Closed walks for free fermions on a star with six arms

Each site has one fermion mode, and the number of particles is free. Enclose the lowest eigenvalue E₀ of
  (a) H = (−c₁†c₂ − c₁†c₃ − c₁†c₄ − c₁†c₅ − c₁†c₆ − c₁†c₇ + h.c.)
  (b) H = (−c₁†c₂ − c₁†c₃ − c₁†c₄ − c₁†c₅ − c₁†c₆ − c₁†c₇ + h.c.) + 2c₂†c₂ + 2c₃†c₃ + 2c₄†c₄ + 2c₅†c₅ + 2c₆†c₆ + 2c₇†c₇

Bounds, including intermediate ones, are rounded outwards (lower ones down, upper ones up). Percentages come from the rounded numbers as printed.

(a) Let T be the one-particle matrix. Filling its negative levels gives E₀ = (tr T − S)/2, with S = tr |T|. S is bounded through the traces of powers of T, which are sums over closed walks. Here tr T = 0. Applied to each site's unit vector, T, T² and T³ give
  site 1: (0, −1, −1, −1, −1, −1, −1), (6, 0, 0, 0, 0, 0, 0), (0, −6, −6, −6, −6, −6, −6)
  site 2 (and 3, 4, 5, 6, 7, in another order): (−1, 0, 0, 0, 0, 0, 0), (0, 1, 1, 1, 1, 1, 1), (−6, 0, 0, 0, 0, 0, 0)
Their squared norms add up to tr T² = 6 + 6 = 12, tr T⁴ = 36 + 6·6 = 72 and tr T⁶ = 216 + 6·36 = 432. By Hölder's inequality, √((tr T²)³/tr T⁴) ≤ S ≤ √(n tr T²) for n sites. That is √(12³/72) ≤ S ≤ √(7·12), or 4.8989 ≤ S ≤ 9.1652.

By the rows' sums of absolute values, every level has a size x between 0 and 6. Sum over the levels a polynomial that is nonnegative there, and whose only odd power is x:
  (x − 1)²(6 − x)(x + 8) = −x⁴ + 51x² − 98x + 48, so S ≤ (−72 + 51·12 + 48·7)/98 = 438/49 ≤ 8.9388
  (x² − 3x + 1)²(x² + 6x + 10) = x⁶ − 15x⁴ + 75x² − 54x + 10, so S ≤ (432 − 15·72 + 75·12 + 10·7)/54 = 161/27 ≤ 5.9630
Finally, E₀ = −S/2.

Hence −2.9815 ≤ E₀ ≤ −2.4494, a gap of 22% of the upper bound's depth below the spectrum's mean (at 0). Numerically (uncertified) E₀ ≈ −2.4495, so the lower bound has all of the slack, but for rounding.

(b) Here tr T = 12. Applied to each site's unit vector, T, T² and T³ give
  site 1: (0, −1, −1, −1, −1, −1, −1), (6, −2, −2, −2, −2, −2, −2), (12, −10, −10, −10, −10, −10, −10)
  site 2 (and 3, 4, 5, 6, 7): (−1, 2, 0, 0, 0, 0, 0), (−2, 5, 1, 1, 1, 1, 1), (−10, 12, 4, 4, 4, 4, 4)
So tr T² = 6 + 6·5 = 36, tr T⁴ = 60 + 6·34 = 264 and tr T⁶ = 744 + 6·324 = 2688. By Hölder's inequality, √(36³/264) ≤ S ≤ √(7·36), or 13.2938 ≤ S ≤ 15.8746.

Now x ≤ 6:
  (x − 2)²(6 − x)(x + 10) = −x⁴ + 72x² − 256x + 240, so S ≤ (−264 + 72·36 + 240·7)/256 = 501/32 ≤ 15.6563
  (x² − 6x + 8)²(x² + 12x + 44) = x⁶ − 48x⁴ + 1200x² − 3456x + 2816, so S ≤ (2688 − 48·264 + 1200·36 + 2816·7)/3456 = 827/54 ≤ 15.3149
Finally, E₀ = (12 − S)/2.

Hence −1.6575 ≤ E₀ ≤ −0.6469, a gap of 15% of the upper bound's depth below the spectrum's mean (at 6). Numerically E₀ ≈ −1.6458, so the upper bound has 99% of the slack.